Density-matrix bounds for triplet SiNSi⁻ as the Si1–N bond stretches, (8e, 8o)

The model geometry, chosen for the triplet, is linear, with these bond lengths in Å: each Si–N 1.66. From there Si1–N is set to r = 1.4, 1.66, 2, 2.4, 2.8, 3.3 and 4.2 Å, the pieces moving rigidly. At each point H is the Coulomb Hamiltonian of 8 electrons in the 8 natural orbitals of a ³A₂ CASSCF/cc-pVDZ solution, with 14 inner orbitals (10 a₁, 2 b₁, 2 b₂) kept full. This finite model is defined by its integrals in double precision, and its lower bounds say nothing about the continuum.

Orbitals at 1.66 Å (C2v labels; main atomic weights):
1 (a₁): σ(Si1–N); N 2p 49%, Si1 3p 30%
2 (b₁), 3 (b₂): π(Si–N); N 2p 66%, Si1 3p 18%
4 (b₁), 5 (b₂): nonbonding π; Si2 3p 55%, Si1 3p 43%
6 (b₁), 7 (b₂): π*(Si–N); Si1 3p 35%, N 2p 33%
8 (a₁): σ*(Si1–N); Si1 3p 50%, N 2p 18%

E(r) is H's lowest triplet eigenvalue, in millihartree (mEh) from −632.249 hartree. The correlation energy will mean its depth below Φ, the high-spin determinant of these orbitals with most weight in that state. How do the lower bounds hold up along this path, and what do they prove about its shape?

Energy bounds are rounded outwards (lower ones down, upper ones up). The gaps and percentages that follow come from the printed numbers.

⟨H⟩ is linear in the one- and two-electron density matrices (the moments), so its minimum under conditions that every state obeys is a lower bound, here certified in interval arithmetic. The minimizing moments are called the optimum. With annihilators a, occupations n = a†a and their total N, ⟨B†B⟩ ≥ 0 for any linear combination B of monomials aa (D), a†a† (Q) or a†a (G). For aaa (T1) or a†aa (T2), the three-electron terms cancel in ⟨B†B + BB†⟩ ≥ 0. With S_z = S = 1, the sum rules are ⟨X(N↑ − 5)⟩ = ⟨X(N↓ − 3)⟩ = ⟨XS₊⟩ = 0 for X = 1 or a†a.

Full CI gives the trial state Ψ (³A₂), which is numerically exact, so the gaps below are the lower bounds' own slack.
r | natural occupations | weight of Φ | correlation energy | E ≤
1.4 Å | 1.98 1.96 1.96 1.00 1.00 0.05 0.05 0.02 | 0.94 | 94.1 | −51.628
1.66 Å | 1.97 1.92 1.92 1.00 1.00 0.08 0.08 0.03 | 0.89 | 118 | −117.247
2 Å | 1.97 1.91 1.91 1.00 1.00 0.09 0.09 0.03 | 0.89 | 122 | −108.299
2.4 Å | 1.96 1.91 1.91 1.00 1.00 0.09 0.09 0.04 | 0.90 | 127 | −84.924
2.8 Å | 1.97 1.91 1.91 1.00 1.00 0.09 0.09 0.03 | 0.90 | 131 | −66.470
3.3 Å | 1.97 1.91 1.91 1.00 1.00 0.09 0.09 0.03 | 0.89 | 133 | −48.860
4.2 Å | 1.97 1.90 1.90 1.00 1.00 0.10 0.10 0.03 | 0.89 | 134 | −33.256

Lower bounds, with each gap as a share of the correlation energy:
r | DQ | DQG | DQG+T1 | DQG+T1+T2
1.4 Å | −523 (501%) | −55.95 (4.6%) | −54.13 (2.7%) | −52.059 (0.46%)
1.66 Å | −732 (521%) | −126.08 (7.5%) | −121.63 (3.7%) | −118.131 (0.75%)
2 Å | −899 (648%) | −116.71 (6.9%) | −113.05 (3.9%) | −109.469 (0.96%)
2.4 Å | −973 (699%) | −92.18 (5.7%) | −89.56 (3.7%) | −86.160 (0.97%)
2.8 Å | −848 (597%) | −72.42 (4.5%) | −71.00 (3.5%) | −67.699 (0.94%)
3.3 Å | −894 (635%) | −55.00 (4.6%) | −53.53 (3.5%) | −50.150 (0.97%)
4.2 Å | −954 (687%) | −39.65 (4.8%) | −38.03 (3.6%) | −34.585 (0.99%)
mean seconds | 0.2 | 0.4 | 0.9 | 7.3

Next is the DQG optimum, uncertified. An eigenvalue is the least value of a condition's mean square over B with coefficients of norm 1 (– if above −10⁻⁵).
r | DQG gap | largest difference from Ψ's occupations | T1 eigenvalue | T2 eigenvalue | gap closed by T1
1.4 Å | 4.322 | 0.0051 | −0.0037 | −0.0052 | 42%
1.66 Å | 8.833 | 0.013 | −0.0097 | −0.013 | 50%
2 Å | 8.411 | 0.012 | −0.0086 | −0.011 | 44%
2.4 Å | 7.256 | 0.012 | −0.0094 | −0.012 | 36%
2.8 Å | 5.95 | 0.013 | −0.0047 | −0.0081 | 24%
3.3 Å | 6.14 | 0.014 | −0.0053 | −0.0092 | 24%
4.2 Å | 6.394 | 0.015 | −0.0062 | −0.011 | 25%

At 1.66 Å, where the DQG gap is largest in mEh, Ψ has the leading weights |22211000⟩ 0.888, |21211100⟩ 0.019, |22111010⟩ 0.019 (digits are occupations of that point's natural orbitals, in order). The DQG optimum violates T1, for example on orbitals 4, 5 [nonbonding π] and 6, 7 [π*(Si–N)]. Take B₁ = a₇↑a₆↑a₅↓ and B₂ = a₅↓a₅↑a₄↑ (braces are anticommutators).
rounded mean of | Ψ | DQG
{B₁†, B₁} = n₅↓n₆↑n₇↑ + (1−n₅↓)(1−n₆↑)(1−n₇↑) = 1 − n₅↓ − n₆↑ − n₇↑ + n₅↓n₆↑ + n₅↓n₇↑ + n₆↑n₇↑ | 0.9088 | 0.9024
{B₂†, B₂} = n₄↑n₅↑n₅↓ + (1−n₄↑)(1−n₅↑)(1−n₅↓) | 0.0023 | 0.0016
{B₁†, B₂} = [n₅↓ + (1−n₅↓)]a†₆↑a†₇↑a₅↑a₄↑ = a†₆↑a†₇↑a₅↑a₄↑ | 0.0408 | 0.0648
In the last column the cross term's size exceeds the Cauchy–Schwarz limit √(0.9024×0.0016) = 0.0380. For B = B₁ − 10B₂, ⟨B†B + BB†⟩ = 0.9024 + 100×0.0016 − 20×0.0648 = −0.2336, against 0.3228 in Ψ. Alone, this 2×2 block gives E ≥ −126.04, closing 0.5% of the gap.

That optimum also violates T2, for example on orbitals 1 [σ(Si1–N)], 4 [nonbonding π] and 8 [σ*(Si1–N)]. For B = a†₄↓a₈↓a₁↓, {B†, B} = n₁↓(1−n₄↓)n₈↓ + (1−n₁↓)n₄↓(1−n₈↓) = n₄↓ − n₁↓n₄↓ + n₁↓n₈↓ − n₄↓n₈↓ has the mean 0.001 in Ψ, but −0.002 in that optimum. Alone, this inequality gives E ≥ −126.06, closing 0.2% of the gap.

At 4.2 Å, Ψ has the leading weights |22211000⟩ 0.892, |21111110⟩ 0.026, |20211200⟩ 0.025. The DQG optimum violates T1, for example on orbitals 1 [σ(Si2–N)], 2 [π(Si2–N)], 6 [π*(Si2–N)] and 8 [σ*(Si2–N)]. Take B₁ = a₆↓a₁↓a₁↑ and B₂ = a₈↓a₂↑a₁↓.
rounded mean of | Ψ | DQG
{B₁†, B₁} = n₁↑n₁↓n₆↓ + (1−n₁↑)(1−n₁↓)(1−n₆↓) = 1 − n₁↑ − n₁↓ − n₆↓ + n₁↑n₁↓ + n₁↑n₆↓ + n₁↓n₆↓ | 0.0466 | 0.0557
{B₂†, B₂} = n₁↓n₂↑n₈↓ + (1−n₁↓)(1−n₂↑)(1−n₈↓) | 0.0019 | −0.0002
{B₁†, B₂} = −[n₁↓ + (1−n₁↓)]a†₁↑a†₆↓a₈↓a₂↑ = −a†₁↑a†₆↓a₈↓a₂↑ | 0.0067 | 0.0082
The last column's −0.0002 for B₂ is already impossible, and the cross term makes it worse. For B = B₁ − 5B₂, ⟨B†B + BB†⟩ = 0.0557 − 25×0.0002 − 10×0.0082 = −0.0313, against 0.0271 in Ψ. Alone, this 2×2 block gains next to nothing.

One point's lower bound and another's upper bound enclose E(4.2 Å) − E(1.66 Å), which the trial energies put at 83.991.
conditions | at least | at most | width over that
DQG | −39.65 − (−117.247) = 77.597 | −33.256 − (−126.08) = 92.824 | 18%
DQG+T1 | −38.03 − (−117.247) = 79.217 | −33.256 − (−121.63) = 88.374 | 11%
DQG+T1+T2 | −34.585 − (−117.247) = 82.662 | −33.256 − (−118.131) = 84.875 | 2.6%
DQG proves that 1.66 Å is the lowest of these points in this orbital space, whereas DQ cannot rule out 1.4 Å, 2 Å, 2.4 Å, 2.8 Å, 3.3 Å or 4.2 Å.